XY tree of six spins with a mode that reaches three spins

With Pauli matrices X, Y, Z, and no cut-off on the quanta, whose energy is the unit,
H = h + a†a + gV(a + a†), g = 0.6,
h = 0.5(X₁ + X₂ + X₃ + X₄ + X₅ + X₆) − 0.5(X₁X₂ + Y₁Y₂ + X₂X₃ + Y₂Y₃ + X₂X₆ + Y₂Y₆ + X₃X₄ + Y₃Y₄ + X₄X₅ + Y₄Y₅),
V = X₂ + X₄ + X₆.
Enclose the lowest energy E.

Bounds are rounded outwards (lower ones down, upper ones up). Gaps come from the printed numbers.

h has the lowest level −5.823. With |A|² = A†A, dropping |a + gV|² leaves h − 0.36V² ≥ −8.926, where
V² = 3 + 2(X₂X₄ + X₂X₆ + X₄X₆).
The bound ignores the commutators
C = [h, V] = i(Y₁Z₂ + Z₂Y₃ + Y₂Z₆ + Z₂Y₆ + Y₃Z₄ + Z₄Y₅),
D = [V, C] = 2(Y₁Y₂ + Y₂Y₃ + Y₃Y₄ + Y₄Y₅) + 4(Y₂Y₆ − Z₂Z₆),
C†C = 6 + 2(Y₁Y₃ + Y₁Y₆ + Z₂Z₄ + X₂X₆ + Y₃Y₅ + Y₃Y₆) + 2(Y₁Z₂Y₃Z₄ + Y₁Z₂Z₄Y₅ + Z₂Y₃Z₄Y₅ + Y₂Y₃Z₄Z₆ + Z₂Y₃Z₄Y₆ + Y₂Z₄Y₅Z₆ + Z₂Z₄Y₅Y₆).

Eigenstates have ⟨[H, Va]⟩ = ⟨(C − V)a − gV²⟩ = 0. Adding cg times this and its adjoint turns the square into |a + g(1 − c)V − gcC|², and leaves h − g²[(1 + c²)V² − c(1 − c)D + c²C†C]. Its lowest level, a lower bound on E for any c, is at least −8.913 at c = 0.02, −8.908 at 0.03, −8.904 at 0.05, −8.923 at 0.1 and −8.980 at 0.15 (near the best of eleven values tried, 30 ms in all). For c = 0.05 the operator is
h − 0.3609V² + 0.0171D − 0.0009C†C = −1.0881 + 0.5(X₁ + X₂ + X₃ + X₄ + X₅ + X₆) − 0.5(X₁X₂ + X₂X₃ + X₃X₄ + X₄X₅) − 0.4658(Y₁Y₂ + Y₂Y₃ + Y₃Y₄ + Y₄Y₅) − 0.0018(Y₁Y₃ + Y₁Y₆ + Z₂Z₄ + Y₃Y₅ + Y₃Y₆) − 0.7218(X₂X₄ + X₄X₆) − 1.2236X₂X₆ − 0.4316Y₂Y₆ − 0.0684Z₂Z₆ − 0.0018(Y₁Z₂Y₃Z₄ + Y₁Z₂Z₄Y₅ + Z₂Y₃Z₄Y₅ + Y₂Y₃Z₄Z₆ + Z₂Y₃Z₄Y₆ + Y₂Z₄Y₅Z₆ + Z₂Z₄Y₅Y₆).

The adiabatic bound works with the coordinate q = (a + a†)/2 instead. The zero-point energy of an oscillator of frequency κ gives a†a ≥ (1 − κ²)q² − (1 − κ)/2, and what is left can be minimized at each q. The lowest level of h + 1.2qV is concave in q, so it lies above its chords, and its slope is at most 3.6 in size. At q = −2.4, −2, …, 2.4 it is at least −8.381, −7.004, −5.674, −4.468, −3.725, −4.531, −5.824, −7.19, −8.585, −9.994, −11.412, −12.834, −14.26. With κ = 0.1 the worst piece is −5.724 − 3.555q + 0.99q² − 0.45, at q ≈ 1.795, so E ≥ −9.366. A finer and wider grid gives −9.365 at κ = 0.1, and a coherent state at q = 1.8 gives E ≤ −8.881.

Ritz gives −7.108 with 1 quantum, −7.815 with 2, −8.518 with 4, −8.865 with 8 and −8.8855644 with 16. From below, E ≥ x if every 64×64 pivot Fₙ = h + n − x − (n + 1)g²VFₙ₊₁⁻¹V is positive, where a completed square shows Fₙ ≥ n/2 for large n. With that and Ritz at 32 quanta, E is in [−8.8855650, −8.8855649] (0.2 s). Relative to the shift from h's level (≈ 3.06) the gaps are 1.3% (square), 0.60% (commutator) and 16% (adiabatic).

uncertified means | h | V² | D | C†C
lowest level at c = 0 | −5.77 | 8.78 | 2.39 | 8.11
at c = 0.05 | −5.75 | 8.82 | 1.98 | 8.12
Ritz state, with ⟨a†a⟩ ≈ 3.2 | −5.72 | 8.86 | 1.67 | 8.16

As g varies, with the lower bounds on the left:
g | square | commutator (c) | adiabatic (κ) | E | coherent state
0.15 | −6.012 | −6.008 (0.1) | −6.304 (0.6) | [−6.004, −6.003] | −6.001
0.3 | −6.584 | −6.572 (0.1) | −6.979 (0.3) | [−6.559, −6.558] | −6.554
0.45 | −7.552 | −7.533 (0.05) | −7.976 (0.15) | [−7.515, −7.514] | −7.509
0.6 | −8.926 | −8.904 (0.05) | −9.365 (0.1) | [−8.886, −8.885] | −8.881
0.9 | −12.912 | −12.892 (0.03) | −13.368 (0.05) | [−12.876, −12.875] | −12.874
1.2 | −18.542 | −18.526 (0.02) | −19.014 (0) | [−18.515, −18.514] | −18.504